The Hartree–Fock weight in triplet SiP⁺, from energy moments

SiP⁺ has a bond of 2.23 Å, with z pointing from Si to P. Ĥ is the Coulomb Hamiltonian of 8 electrons (20 more are frozen) in 8 orbitals: 7σ² 8σ² 9σ² 3π² of Hartree–Fock (ROHF) in cc-pVTZ, and the 3 virtual combinations closest to the STO-3G space. Its rounded integrals define a finite-basis problem, not the continuum one. Energies are in mEh, with totals counted from E(ROHF) = −629.344 Eh. The spin-averaged Fock levels are 7σ −1021 (70% on P), 8σ −781 (62% on Si), 9σ −582 (52% on Si), 3π −414 (84% on P), 4π −112 (84% on Si) and 10σ 95 (56% on Si). Percentages are uncertified weights of orbitals on atoms and, below, of vectors in excitations i → a of the ROHF determinant (only the largest are listed).

ψ is the lowest of 584 ³A₂ states (in C₂v), with energy E₀. Bound w = |⟨Φ|ψ⟩|², for the ROHF determinant Φ, from its Lanczos coefficients a_k (diagonal) and b_k, which encode its energy moments, and a sharp floor under the second level. Bounds are rounded outwards. Widths are taken from the printed bounds; other table entries, intermediate steps and diagnostics use unrounded values.

As exceptions, (V/D)², the share of the variance and the share of the slack come from the printed numbers.

The second ³A₂ level (83% 3π → 4π), rounded down, is β = 139. A verified Cholesky factorization of Ĥ − β plus a rank-one term proves that only ψ lies below it (this step needs the whole matrix, and is not timed below). So w is Φ's whole weight below 139. These are the heaviest excitations in ψ, each with the norm V and mean energy D of its part of ĤΦ, and the first-order weight (V/D)² (all uncertified):
excitation | coupling V | energy D | (V/D)² | weight in ψ
9σ 3π → 4π 10σ | 89 | 754 | 0.014 | 0.012
8σ² → 4π² | 89 | 869 | 0.010 | 0.011
7σ 8σ → 3π 4π | 67 | 891 | 0.0057 | 0.0058
8σ 9σ → 4π² | 45 | 765 | 0.0035 | 0.0054
9σ² → 10σ² | 74 | 854 | 0.0075 | 0.0050

Their V² make up 62% of the variance, b₁² = 211.52². With a₁ = 0, Cantelli's inequality gives w ≥ 139²/(139² + 211.52²) ≈ 0.301. Next, a₂ = 973.79, so the Ritz values are 486.895 ∓ √(486.895² + 211.52²) = −43.96 and 1017.75. As E₀ is below the first, averaging (Ĥ − 1017.75)² in Φ gives w ≤ (211.52² + 1017.75²)/1061.71² ≈ 0.959 (Gauss). For the other side, the pivots of the Lanczos matrix minus β start from d₁ = −139, with d₂ = 973.79 − 139 + 211.52²/139 = 1156.7. Closing the chain with a* = β + b₂²/d₂ = 139 + 420.70²/1156.7 = 292.0 makes β an eigenvalue, with the levels −78, 139 and 1204.8 (Gauss–Radau) and the lowest eigenvector (1, −0.3688, 0.4193). No spectrum with these moments has less weight below β (Chebyshev–Markov–Stieltjes), so w ≥ 1/(1 + 0.3688² + 0.4193²) ≈ 0.762.

Repeating this for 10 steps (3 ms to find a_k and b_k), the lowest levels also enclose E₀ (Lehmann, Ritz). The last column uses the uncertified w = 0.93495:
k | a_k | b_k | d_k | a* | E₀ ≥ | E₀ ≤ | w ≥ | w ≤ | width/(1 − w)
1 | 0 | 212 | −139 | −183 | −321.9 | 0 | 0.301 | 1 | 11
2 | 974 | 421 | 1157 | 292 | −78.1 | −43.9 | 0.762 | 0.959 | 3.0
3 | 1511 | 631 | 1219 | 466 | −55.4 | −49.1 | 0.896 | 0.946 | 0.77
4 | 1754 | 942 | 1288 | 827 | −52.1 | −50.1 | 0.923 | 0.942 | 0.29
5 | 1852 | 955 | 1024 | 1030 | −51.35 | −50.59 | 0.9303 | 0.9387 | 0.13
6 | 2243 | 1184 | 1213 | 1295 | −51.12 | −50.77 | 0.9328 | 0.9373 | 0.069
7 | 2424 | 1039 | 1129 | 1096 | −51.03 | −50.87 | 0.9340 | 0.9363 | 0.035
8 | 1742 | 693 | 646 | 882 | −50.991 | −50.938 | 0.93454 | 0.93545 | 0.014
9 | 1811 | 980 | 929 | 1174 | −50.979 | −50.956 | 0.93473 | 0.93517 | 0.0068
10 | 2308 | 948 | 1134 | 932 | −50.9725 | −50.9638 | 0.93484 | 0.93504 | 0.0031

At k = 3, 78% of the slack is in the lower bound, whose spectrum puts 0.059 at 139. The true second level has no weight, and the heaviest excited levels have 0.0047 at 164 (60% 3π → 4π), 0.0047 at 843 (22% 9σ² → 10σ²) and 0.0051 at 865 (20% 8σ 3π² → 4π² 10σ), uncertified. Lowering β to 44 or −13 would leave w ≥ 0.797 or 0.441. Knowing E₀ = −50.97 would give Eckart's w ≥ 139/189.97 ≈ 0.731, and Gordon's w ≤ 1/(1 + (50.97/211.52)²) ≈ 0.946, and then [0.911, 0.939] at k = 2, [0.9306, 0.9369] at k = 3 and [0.9334, 0.9358] at k = 4.

Varying Si–P, with new orbitals each time:
Si–P | b₁ | a₂ | b₂ | β | w ≥ (Cantelli) | w at k = 2 | w later | heaviest excitation
1.90 Å | 209 | 1142 | 492 | 173 | 0.405 | [0.812, 0.970] | [0.9484, 0.9532] at k = 5 | 0.67% 7σ 8σ → 3π 4π
2.23 Å | 212 | 974 | 421 | 139 | 0.301 | [0.762, 0.959] | [0.9328, 0.9373] at k = 6 | 1.2% 9σ 3π → 4π 10σ
2.60 Å | 204 | 817 | 365 | 84 | 0.145 | [0.643, 0.948] | [0.9039, 0.9074] at k = 8 | 1.9% 9σ 3π → 4π 10σ
3.00 Å | 194 | 724 | 331 | 50 | 0.062 | [0.527, 0.941] | [0.8721, 0.8767] at k = 9 | 3.9% 9σ² → 10σ²
3.60 Å | 190 | 685 | 320 | 28 | 0.021 | [0.412, 0.938] | [0.8003, 0.8039] at k = 11 | 8.3% 9σ → 10σ

So w falls at each step from 1.90 Å to 3.60 Å.